Li²⁺ in a spherical cavity with a Robin wall: Temple and Lehmann bounds

In atomic units, H = −½∇² − 3/r acts in the 3D continuum region r < 1.5, with ∂ψ/∂r = −ψ at r = 1.5. Enclose E, the lowest level with ℓ = 0. Levels are counted within that sector.

Bounds, including intermediate ones, are rounded outwards (lower ones down, upper ones up). Gaps and percentages come from the printed numbers.

If E < ρ ≤ E₂, the second level, then (H − E)(H − ρ) ≥ 0. That gives Temple's E ≥ ⟨H⟩ − variance/(ρ − ⟨H⟩) whenever ⟨H⟩ < ρ. A polynomial with one node whose local energy Hψ/ψ is proved to exceed −0.51 shows that E₂ does too. Rounding down, take ρ = −0.6.

Put r = 1.5x and write the radial function as f(x). On 0 < x < 1,
  Hf = [−2x f″ − 4f′ − 18f]/(9x).
The measure is x² dx, and f needs f′(1) = −(3/2)f(1). The first four basis functions are
  f₁ = 5 − 3x,  Hf₁ = −(26/3)/x + 6
  f₂ = 7x − 5x²,  Hf₂ = −(28/9)/x − 22/3 + 10x
  f₃ = 9x² − 7x³,  Hf₃ = −12 + (2/3)x + 14x²
  f₄ = 11x³ − 9x⁴,  Hf₄ = −(88/3)x + 18x² + 18x³
i, j | ⟨fᵢ, fⱼ⟩ | ⟨fᵢ, Hfⱼ⟩ | ⟨Hfᵢ, Hfⱼ⟩
1, 1 | 79/30 | −15/2 | 316/9
1, 2 | 41/20 | −44/9 | 563/27
2, 2 | 179/105 | −173/54 | 1054/81
1, 3 | 5/3 | −107/30 | 1828/135
2, 3 | 81/56 | −103/45 | 3779/405
3, 3 | 319/252 | −91/60 | 8
1, 4 | 235/168 | −292/105 | 1369/135
2, 4 | 5/4 | −2179/1260 | 21674/2835
3, 4 | 403/360 | −43/42 | 965/126
4, 4 | 499/495 | −229/420 | 2683/315

Alone, f₁ has ⟨H⟩ = −225/79 ≈ −2.848 and variance 5.222. Subtracting 5.222/2.248 ≈ 2.323 gives E ≥ −5.18.
The 2×2 secular equation 2601ε² + 10684ε + 1148 = 0 has roots −3.9972 and −0.11041 (rounded up), so E ≤ −3.9972. Lehmann's vector, which maximizes the Temple bound, is near
  f = f₂ = 7x − 5x²,
  Hf = −(28/9)/x − 22/3 + 10x,
with ⟨H⟩ = −6055/3222 ≈ −1.879 and variance 4.101. Subtracting 4.101/1.279 ≈ 3.206 gives E ≥ −5.09.
The 3×3 secular equation 6759ε³ − 16583ε² − 231616ε − 106008 = 0 has roots −4.4521, −0.47716 and 7.3828 (rounded up), so E ≤ −4.4521. Lehmann's vector is near
  f = f₁ − 5f₂ + 2f₃ = 5 − 38x + 43x² − 14x³,
  Hf = (62/9)/x + 56/3 − (146/3)x + 28x²,
with ⟨H⟩ = −25060/14277 ≈ −1.755 and variance 3.730. Subtracting 3.730/1.155 ≈ 3.229 gives E ≥ −4.99.
The 4×4 secular equation ε⁴ − 23.3951ε³ + 12.2916ε² + 709.358ε + 348.257 ≈ 0 has roots −4.5439, −0.49946, 7.2380 and 21.201 (rounded up), so E ≤ −4.5439. Lehmann's vector is near
  f = 5f₁ − 12f₂ + 13f₃ − 5f₄ = 25 − 99x + 177x² − 146x³ + 45x⁴,
  Hf = −6/x − 38 + (106/3)x + 92x² − 90x³,
with ⟨H⟩ = −236016/60517 ≈ −3.899995 and variance 2.6730137. Subtracting 2.6730137/3.299995 ≈ 0.81001 gives E ≥ −4.711.

More polynomials close the gap, which is given relative to Δ = E₂ − E ≈ 4.05:
functions | Ritz upper | Temple with Ritz's vector | Lehmann lower | gap/Δ | seconds
1 | −2.8 | −5.2 | −5.2 | 0.59 | 0.002
2 | −3.9 | −6.8 | −5.1 | 0.30 | 0.002
3 | −4.45 | −5.72 | −4.97 | 0.13 | 0.003
4 | −4.54 | −4.77 | −4.71 | 0.042 | 0.004
6 | −4.55251 | −4.55360 | −4.55311 | 1.5e-4 | 0.007
8 | −4.55253053 | −4.55253168 | −4.55253106 | 1.3e-7 | 0.01
11 | −4.5525305482441 | −4.5525305482497 | −4.5525305482463 | 5.4e-13 | 0.02

At ρ = −0.6, raising the lower bound from −4.71 to −4.5525305482463 closes 93% of the 4-function gap.

The sector's lowest level of H + g/r is concave in g, with slope ⟨1/r⟩. Local-energy bounds put it above −4.266 at g = 0.1, above −4.851 at g = −0.1 and below −4.552 at g = 0. The two chords give 2.86 ≤ ⟨1/r⟩ ≤ 2.99.